6 + 4 unequal charges on the sphere S² with the Gaussian core exp(−3r²)

10 classical particles lie on the unit sphere in ℝ³: 6 of kind A with charge q = 1 and 4 of kind B with charge q = 10. A pair at chord distance r has the energy qq′ times exp(−3r²). Enclose the lowest total energy E₀.

Bounds are rounded outwards (lower ones down, upper ones up). Unless stated otherwise, gaps come from the printed bounds, and shares of the gap are rounded so that they add up.

With t = x·y = 1 − r²/2, two unit charges have f(t) = exp(6t − 6). The zonal polynomials of S² are P₁ = t, P₂ = (3t² − 1)/2, P₃ = (5t³ − 3t)/2, P₄ = (35t⁴ − 30t² + 3)/8, … By the addition theorem, Σ_ij z_i z_j P_k(t_ij) ≥ 0 for any weights z.

First take z = q. Then any h = Σ c_k P_k ≤ f with c₁, c₂, … ≥ 0 gives E₀ ≥ [2116c₀ − 406h(1)]/2, as Σq = 46 and Σq² = 406. That is the Delsarte–Yudin problem for M = 1058/203 ≈ 5.212 equal particles. If their low multipoles vanished, a particle's partners would have Σ t^j = M⟨t^j⟩ − 1, with the uniform average ⟨t^j⟩, that is −1, 0.7373, −1, … The best h of degree m touches f at the nodes t of their Gauss or Radau rule, with weights w, and proves 203 Σ w f. The table uses the unrounded t and w.
m | t (w) | f(t) | lower bound
1 | −0.237 (4.21) | 0.0005964 | 0.50
2 | −1 (0.71), −0.082 (3.5) | 6.144×10⁻⁶, 0.001517 | 1.07

A single h touches f at the same t for all pairs, whatever their charges. Instead give pairs of the kinds a and b their own h_ab = c_ab + Σ G_k[a, b] P_k ≤ f. If the matrices G_k are positive semidefinite, each multipole term T_k = ½ Σ_ij q_i q_j G_k[a_i, a_j] P_k(t_ij) is nonnegative, and E is a constant plus Σ_pairs qq′(f − h_ab) + Σ T_k. A certificate of degree 4, checked in interval arithmetic, is
h_AA = 0.058381 + 0.16471 P₁ + 0.18363 P₂ + 0.14058 P₃ + 0.06326 P₄
h_AB = 0.021907 + 0.05035 P₁ + 0.04319 P₂ + 0.01775 P₃ + 0.00061 P₄
h_BB = 0.007473 + 0.0154 P₁ + 0.01016 P₂ + 0.00225 P₃ + 0.00001 P₄
The G_k pass an exact positivity test, with determinants 1.4×10⁻⁶, 3.0×10⁻⁷, 1.2×10⁻⁶, 2.6×10⁻⁷. The constant is qq′c_ab for each pair, less ½q² Σ_k G_k[a, a] for each particle:
E₀ ≥ 15 × 0.058381 + 240 × 0.021907 + 600 × 0.007473 − 3 × 0.55218 − 200 × 0.02782 = 3.396655.

Semidefinite programs give the best certificates. The middle columns are the dual optimum's nearest shell with at least 0.05 partners, as t (partners), and are uncertified.
degree | A around A | A around B | B around B | lower bound | seconds
1 | 0.077 (5) | −0.1 (6) | −0.276 (3) | 0.67 | 0.08
2 | 0.415 (4.83) | 0.148 (4.09) | −0.111 (2.7) | 2.10 | 0.1
4 | 0.661 (2.9) | 0.233 (3.52) | −0.063 (2.5) | 3.402 | 0.1
5 | 0.679 (2.62) | 0.263 (3.18) | −0.034 (2.39) | 3.651 | 0.2
9 | 0.69 (2.67) | 0.256 (2.83) | −0.015 (2.48) | 3.710 | 0.3
16 | 0.69 (2.67) | 0.256 (2.82) | −0.015 (2.48) | 3.710 | 0.5

The best of 800 numerical descents (point group C2) has its nearest pairs in these ranges (up to four in a row).
pairs | t (partners) | energy of all such pairs
A around A | 0.77 to 0.76 (1), 0.64 (0.67), 0.55 to 0.53 (1.33), 0.22 (0.67) | 1.2351
A around B | 0.34 to 0.29 (2), 0.15 (0.5), −0.32 to −0.35 (1.5), −0.55 (0.5) | 1.4682
B around B | 0.01 to −0.06 (2.5), −1 (0.5) | 1.1945
So 3.710 ≤ E₀ ≤ 3.898. Relative to the upper bound, the gap is 73% with a single h of degree 2, and with matrices 83% at degree 1, 46% at 2, 13% at 4, 6.3% at 5, 4.8% at 9 and 4.8% at 16.

From unrounded values, the last gap comes from T₆ (31%), f − h on AB pairs (27%), T₅ (12%), f − h on AA pairs (11%) and other terms, each no larger (19% in all). In the degree-16 certificate, the top eigenvectors of G₁, G₂, …, times the charges, weight a B 2.91, 2.26, 1.13, −0.09, −1.08, −1.36 times as much as an A, against the charge ratio 10.